Four bosons on a ring with a barrier

Four bosons (ħ = m = 1) move in the continuum on a ring of circumference 4, with −2 ≤ x ≤ 2, in the potential v(x) = χ[−0.5, 0.5], where χ is 1 on its interval and 0 elsewhere. They have the softened dipolar repulsion w(r) = 2/(r² + 1)^(3/2) along the chord r = (4/π)|sin(πΔx/4)|. E is the lowest level without flux. What does a flux Φ of half a quantum do?

Bounds, including those on w and one-particle levels, are rounded outwards (lower ones down, upper ones up). Tabulated gaps come from the printed numbers.

The lowest one-particle levels are:
Φ | orbital | free wavenumber | energy to first order in v | certified at least
0 | 1 | 0 | 0 + 0.250 | 0.175
0 | 2, 3 | ±(1/2)π | 1.234 + 0.250 ± 0.159 | 1.315, 1.675
½ | 1, 2 | ±(1/4)π | 0.308 + 0.250 ± 0.225 | 0.330, 0.715
Dropping w gives E ≥ 4 × 0.175 = 0.700, and w ≥ w(4/π) ≥ 0.471 for each of six pairs raises that to 3.526.

A preliminary trial state gives E ≤ 6.56. Bazley's inequality w ≥ P[P(w + c)⁻¹P]⁻¹P − c holds for any projection P and shift c > 0. If P keeps the orbital products with energy under the cutoff 6.56 + 6c, all others stay at or above 6.56, and a finite matrix gives the bound. Projected singly, the pairs in the orbitals (1,1,1,1), even or odd under exchange, would trade means for harmonic means:
pair | number | ⟨w⟩ | 1/⟨1/(w + 0.7)⟩ − 0.7
(1,1) even | 6 | 1.067 | 0.923
First order is about 0.700 + 6 × 1.067 ≈ 7.102. The cutoff 10.76 keeps 37 states and gives 6.539. The best trial state's main configurations in the first eight orbitals have these uncertified weights.
orbitals | energy | in that matrix's lowest state | in the best trial state
(1,1,1,1) | 4 × 0.175 = 0.700 | 0.8514 | 0.8483
(1,1,1,3) | 3 × 0.175 + 1.675 = 2.200 | 0.0775 | 0.0776
(1,1,2,2) | 2 × 0.175 + 2 × 1.315 = 2.980 | 0.0489 | 0.0503
(1,1,3,3) | 2 × 0.175 + 2 × 1.675 = 3.700 | 0.0159 | 0.0167
(1,3,3,3) | 0.175 + 3 × 1.675 = 5.200 | 0.0018 | 0.0020
(2,2,2,2) | 4 × 1.315 = 5.260 | 0.0012 | 0.0013
(1,2,2,3) | 0.175 + 2 × 1.315 + 1.675 = 4.480 | 0.0008 | 0.0009
all others | – | 0.0025 | 0.0029

Rayleigh–Ritz gives upper bounds, and gaps are relative to w's effect, 5.86.
c | cutoff | states | lower | upper | gap | time
0.7 | 10.76 | 37 | 6.539 | 6.560 | 0.36% | 30 ms
2 | 18.56 | 97 | 6.5550 | 6.5562 | 0.020% | 40 ms
5 | 36.56 | 311 | 6.555912 | 6.555974 | 0.0011% | 90 ms
10 | 66.56 | 918 | 6.555940 | 6.555968 | 0.00048% | 0.41 s
At the fixed cutoff 36.56, c = 0.25 gives 6.555794, c = 2.5 gives 6.555890, c = 5 gives 6.555912 and c = 5.5 gives only the omitted states' 36.56 − 6 × 5.5 = 3.56. Altogether 6.555940 ≤ E ≤ 6.555968. Even without w, the enclosures of the orbital energies would leave a gap of 2.0×10⁻⁵.

The same method encloses the other state.
state | bound without w | main orbitals and weight | lower | upper | minus E
lowest level at Φ = ½ | 1.320 | (1,1,1,1), 50% | 7.634024 | 7.634047 | [1.078056, 1.078107]
The flux raises the ground state by between 1.078056 and 1.078107.

Other repulsions give:
w | ground state at Φ = 0 | at Φ = ½ | shift
0.2/(r² + 1)^(3/2) | [1.33238, 1.33241] | [2.03487, 2.03489] | [0.70246, 0.70251]
0.5/(r² + 1)^(3/2) | [2.25224, 2.25227] | [3.06436, 3.06438] | [0.81209, 0.81214]
1/(r² + 1)^(3/2) | [3.72993, 3.72996] | [4.67868, 4.67871] | [0.94872, 0.94878]
3/(r² + 1)^(3/2) | [9.28187, 9.28191] | [10.40582, 10.40586] | [1.12391, 1.12399]